Ising model on the rectangular lattice, with J₁, J₂, J₄, J₅ and h

The infinite rectangular lattice consists of the integer points (x, y), with metric R² = x² + 2y². Each site has a spin σ = ±1, and H = Σ J σᵢσⱼ − Σ h σᵢ, counting each pair once, with couplings labelled by symmetry class.

class | R² | example | pairs per site
1 | 1 | (0,0) to (1,0) | 1
2 | 2 | (0,0) to (0,1) | 1
4 | 4 | (0,0) to (2,0) | 1
5 | 6 | (0,0) to (2,1) | 2

Bound the ground-state energy per site, E₀, for (J₁, J₂, J₄, J₅, h) = (4, 2, 1, −1, 1), (−5, −1, 1, 1, 1), (4, −1, 1, 1, 5), (3, 1, 1, 1, 11), (4, −2, 1, 1, 1), (−3, −2, −1, 1, 1), (3, 1, 1, −1, 5), (5, 3, 1, −1, 9) and (3, 1, 1, 1, 1).

With spatial averages M = ⟨σ⟩ and C = ⟨σᵢσⱼ⟩, the energy per site is E = J₁C₁ + J₂C₂ + J₄C₄ + 2J₅C₅ − hM. An inequality that holds in every state of a small cluster can be averaged over all the cluster's symmetry images. That makes it a linear constraint on these moments in any configuration, periodic or not. Below, a, b, c, … are the values on a cluster's sites, in order, and brackets give the classes of their pairs. Each step adds a constraint that the last optimum violates, and minimizes E again. The steps were picked from a wider search, with the final certificate known.

For (4, 2, 1, −1, 1), E = −M + 4C₁ + 2C₂ + C₄ − 2C₅. Term by term, E ≥ −10 at the moments (M, C₁, C₂, C₄, C₅) = (1, −1, −1, −1, 1).
On the pair a (0,0), b (2,0) [in class 4], L₁ = ⟨(1−a)(1−b)⟩ = 1 − 2M + C₄ ≥ 0. It was −2 at the last optimum; now linear programming gives E ≥ −9 at (0, −1, −1, −1, 1).
On the straight row a (0,0), b (1,0), c (2,0) [ab, bc in class 1; ac in 4], ⟨(a+b+c)²⟩ = 3 + 4C₁ + 2C₄ ≥ 1, as the sum is odd, so L₂ = 1 + 2C₁ + C₄ ≥ 0. It was −2; now E ≥ −8 at (1, −1, −1, 1, 1).
On (0,0), (0,1) [in class 2], L₃ = ⟨(1−a)(1−b)⟩ = 1 − 2M + C₂ ≥ 0. It was −2; now E ≥ −7 at (0, −1, −1, 1, 1).
On (0,0), (2,0), (0,1) [ac in 2; ab in 4; bc in 5], (a−b+c)² ≥ 1 gives L₄ = 1 + C₂ − C₄ − C₅ ≥ 0. It was −2; now E ≥ −5 at (0, 0, −1, −1, 1).
The certificate is E + 5 = 2L₂ + (1/2)L₃ + L₄ + (1/2)(1 + C₂) + (1 − C₅), in which no term is negative. From above, a search of periodic cells suggests σ = −1 only where x + 2y ≡ 0, 1 mod 4 (4-site cell). Per cell 2 of 4, 4 of 4, 4 of 4 and 0 of 8 pairs are antiparallel, which matches the optimum, so E₀ = −5.
Relative to the ordering energy (a uniformly random configuration’s energy minus this one’s), 5, the gap went 100%, 80%, 60%, 40%, 0, and dropping one constraint reopens it to 80% (L₂) or 40% (L₄). Dropping just L₃ costs nothing. For general couplings the multipliers are J₁/2 on L₂, h/2 on L₃, (J₁ − 2J₄)/2 on L₄, (2J₂ + 2J₄ − J₁ − h)/2 on (1 + C₂) and (2J₄ − J₁ − 4J₅)/2 on (1 − C₅). Varying h alone, the proof holds for 0 ≤ h ≤ 2.

For (−5, −1, 1, 1, 1), E = −M − 5C₁ − C₂ + C₄ + 2C₅. With L₁ to L₄, E ≥ −9 at (0, 1, 1, −1, −1).
On the sites of L₂, (a−b+c)² ≥ 1 gives L₅ = 1 − 2C₁ + C₄ ≥ 0. It was −2; now E ≥ −8 at (1, 1, 1, 1, −1).
On the sites of L₄, (b+c−a)² ≥ 1 gives L₆ = 1 − C₂ − C₄ + C₅ ≥ 0. It was −2; now E ≥ −5 at (1/2, 1/2, 0, 0, −1).
The certificate is E + 5 = (1/2)L₃ + (5/2)L₅ + (3/2)L₆ + (1/2)(1 + C₅). Take σ = −1 only where y ≡ 0 mod 2 (2-site cell). Per cell 0 of 2, 2 of 2, 0 of 2 and 4 of 4 pairs are antiparallel, and the moments are (0, 1, −1, 1, −1), so E₀ = −5.
Relative to the ordering energy, 5, the gap went 80%, 60%, 0, and dropping one constraint reopens it to 20% (L₃), 80% (L₅) or 60% (L₆). The simpler choice of σ = +1 everywhere has moments (1, 1, 1, 1, 1), so the certificate's nonzero term is 1 + C₅ = 2, and it lies (1/2)·2 = 1 above the lower bound.

For (4, −1, 1, 1, 5), E = −5M + 4C₁ − C₂ + C₄ + 2C₅. With L₁ to L₆, E ≥ −7 at (1, −1, 1, 1, 1).
On (0,0), (1,0) [in class 1], L₇ = ⟨(1−a)(1−b)⟩ = 1 − 2M + C₁ ≥ 0. It was −2; now E ≥ −17/3 at (1/3, −1/3, 1/3, −1/3, −1).
On (0,0), (2,1) [in class 5], L₈ = ⟨(1−a)(1−b)⟩ = 1 − 2M + C₅ ≥ 0. It was −2/3; now E ≥ −5 at (1/3, −1/3, 1, −1/3, −1/3).
The certificate is E + 5 = (1/2)L₁ + (3/2)L₂ + L₆ + L₇ + L₈. Take σ = −1 only where x ≡ 0 mod 3 (3-site cell). Per cell 2 of 3, 0 of 3, 2 of 3 and 4 of 6 pairs are antiparallel, which matches the optimum, so E₀ = −5.
Relative to the ordering energy, 5, the gap went 40%, 13%, 0, and dropping one constraint reopens it to 60% (L₂), 20% (L₆), 40% (L₇) or 13% (L₈). Dropping just L₁ costs nothing. As M = 1/3 − (1/6)L₁ + (1/6)L₂ − (1/3)L₇, any configuration within ε of E₀ has 1/3 − (1/3)ε ≤ M ≤ 1/3 + (1/9)ε.

For (3, 1, 1, 1, 11), E = −11M + 3C₁ + C₂ + C₄ + 2C₅. With L₁ to L₈, E ≥ −6 at (1/3, −1/3, −1/3, −1/3, −1/3).
On the rectangle a (0,0), b (2,0), c (0,1), d (2,1) [ac, bd in 2; ab, cd in 4; ad, bc in 5], ⟨(a+b+c+d−1)²⟩ = 5 − 8M + 4C₂ + 4C₄ + 4C₅ ≥ 1, so L₉ = 1 − 2M + C₂ + C₄ + C₅ ≥ 0. It was −2/3; now E ≥ −11/2 at (1/2, 0, 0, 0, 0).
The certificate is E + 11/2 = (1/4)L₁ + (1/4)L₃ + 3L₇ + (5/4)L₈ + (3/4)L₉. Take σ = −1 only where x − y ≡ 0 mod 4 (4-site cell). Per cell 2 of 4, 2 of 4, 2 of 4 and 4 of 8 pairs are antiparallel, which matches the optimum, so E₀ = −11/2.
Relative to the ordering energy, 11/2, the gap went 9.1%, 0, and dropping one constraint reopens it to 3.0% (L₁), 3.0% (L₃), 82% (L₇), 15% (L₈) or 9.1% (L₉). For general couplings the multipliers are (2J₄ + h − 2J₁ − 2J₂ − 4J₅)/4 on L₁, (2J₂ + h − 2J₁ − 2J₄ − 4J₅)/4 on L₃, J₁ on L₇, (4J₅ + h − 2J₁ − 2J₂ − 2J₄)/4 on L₈ and (2J₁ + 2J₂ + 2J₄ + 4J₅ − h)/4 on L₉. Varying h alone, the proof holds for 10 ≤ h ≤ 14. Below 10 the structure is beaten by σ = −1 only where x + y ≡ 0 mod 2 (2-site cell), with moments (0, −1, −1, 1, −1). Above 14 it is beaten by σ = +1 everywhere, with moments (1, 1, 1, 1, 1).

For (4, −2, 1, 1, 1), E = −M + 4C₁ − 2C₂ + C₄ + 2C₅. With L₁ to L₉, E ≥ −5 at (0, 0, 1, −1, −1).
The certificate is E + 5 = (1/2)L₁ + 2L₂ + (3/2)L₆ + (1/2)(1 − C₂) + (1/2)(1 + C₅). Take σ = −1 only where x ≡ 0, 1 mod 4 (4-site cell). Per cell 2 of 4, 0 of 4, 4 of 4 and 8 of 8 pairs are antiparallel, which matches the optimum, so E₀ = −5.
Relative to the ordering energy, 5, dropping one constraint reopens the gap to 80% (L₂) or 40% (L₆). Dropping just L₁ costs nothing. For general couplings the multipliers are h/2 on L₁, J₁/2 on L₂, (J₁ − 2J₄ + h)/2 on L₆, (2J₄ − J₁ − 2J₂ − h)/2 on (1 − C₂) and (2J₄ + 4J₅ − J₁ − h)/2 on (1 + C₅). Varying h alone, the proof holds for 0 ≤ h ≤ 2. Above 2 the structure is beaten by σ = −1 only where x ≡ 0 mod 3 (3-site cell), with moments (1/3, −1/3, 1, −1/3, −1/3).

For (−3, −2, −1, 1, 1), E = −M − 3C₁ − 2C₂ − C₄ + 2C₅. With L₁ to L₉, E ≥ −5 at (1, 1, 1, 1, 1).
The certificate is E + 5 = (1/2)L₁ + (1/2)L₅ + 2L₆ + 2(1 − C₁). Take σ = +1 everywhere. Per cell 0 of 1, 0 of 1, 0 of 1 and 0 of 2 pairs are antiparallel, which matches the optimum, so E₀ = −5.
Relative to the ordering energy, 5, dropping one constraint reopens the gap to 20% (L₅) or 60% (L₆). Dropping just L₁ costs nothing. For general couplings the multipliers are h/2 on L₁, (2J₄ + 4J₅ − h)/2 on L₅, 2J₅ on L₆, h − J₁ − 2J₄ − 4J₅ on (1 − C₁) and −J₂ − 2J₅ on (1 − C₂). Varying h alone, the proof holds for 0 ≤ h ≤ 2.

For (3, 1, 1, −1, 5), E = −5M + 3C₁ + C₂ + C₄ − 2C₅. With L₁ to L₉, E ≥ −16/3 at (1/3, −1/3, −1/3, −1/3, 1).
On a (0,0), b (1,0), c (2,0), d (0,1), e (1,1), add these lines, whose means follow the arrows:
  −(a + b + d + e) → −4M
  2de + ab + bc → 4C₁
  ad + be → 2C₂
  −2cd → −2C₅
  ae − ce → 0, in a further class 3, with R² = 3
Over 2⁵ states the least sum is −4, so L₁₀ = 2 − 2M + 2C₁ + C₂ − C₅ ≥ 0. It was −2/3; now E ≥ −14/3 at (1/3, −1/3, 1/3, −1/3, 1).
On the sites of L₄, (a+b−c)² ≥ 1 gives L₁₁ = 1 − C₂ + C₄ − C₅ ≥ 0. It was −2/3; now E ≥ −9/2 at (1/2, 0, 0, 0, 1).
The certificate is E + 9/2 = (3/4)L₁ + (1/2)L₇ + (5/4)L₁₀ + (1/4)L₁₁ + (1/2)(1 − C₅). Take σ = −1 only where x + 2y ≡ 0 mod 4 (4-site cell). Per cell 2 of 4, 2 of 4, 2 of 4 and 0 of 8 pairs are antiparallel, which matches the optimum, so E₀ = −9/2.
Relative to the ordering energy, 9/2, the gap went 19%, 3.7%, 0, and dropping one constraint reopens it to 2.2% (L₁), 11% (L₇), 19% (L₁₀) or 3.7% (L₁₁). As M = 1/2 − (1/4)L₁ − (1/2)L₇ + (1/4)L₁₀ + (1/4)L₁₁ − (1/2)(1 − C₅), any configuration within ε of E₀ has 1/2 − ε ≤ M ≤ 1/2 + ε.

For (5, 3, 1, −1, 9), E = −9M + 5C₁ + 3C₂ + C₄ − 2C₅. With L₁ to L₁₁, E ≥ −20/3 at (1/3, −1/3, −1/3, −1/3, 1/3).
The certificate is E + 20/3 = (5/6)L₁ + (1/6)L₂ + L₃ + (2/3)L₇ + 2L₁₀. Take σ = −1 only where x − y ≡ 0 mod 3 (3-site cell). Per cell 2 of 3, 2 of 3, 2 of 3 and 2 of 6 pairs are antiparallel, which matches the optimum, so E₀ = −20/3.
Relative to the ordering energy, 20/3, dropping one constraint reopens the gap to 5.0% (L₁), 5.0% (L₃), 5.0% (L₇) or 20% (L₁₀). Dropping just L₂ costs nothing. The simpler choice of σ = −1 only where x + y ≡ 0 mod 2 (2-site cell) has moments (0, −1, −1, 1, −1), so the certificate's nonzero term is L₁ = 2, and it lies (5/6)·2 = 5/3 above the lower bound.

For (3, 1, 1, 1, 1), E = −M + 3C₁ + C₂ + C₄ + 2C₅. With L₁ to L₁₁, E ≥ −5 at (0, −1, −1, 1, −1).
The certificate is E + 5 = (1/2)L₂ + (1/2)L₉ + 2(1 + C₁) + (1/2)(1 + C₂) + (3/2)(1 + C₅). Take σ = −1 only where x + y ≡ 0 mod 2 (2-site cell). Per cell 2 of 2, 2 of 2, 0 of 2 and 4 of 4 pairs are antiparallel, which matches the optimum, so E₀ = −5.
Relative to the ordering energy, 5, dropping one constraint reopens the gap to 20% (L₂). Dropping just L₉ costs nothing. As C₄ = 1 + L₂ − 2(1 + C₁), and C₄ ≤ 1 always, any configuration within ε of E₀ has 1 − ε ≤ C₄ ≤ 1.

The searches whose results were kept took 0.6 s.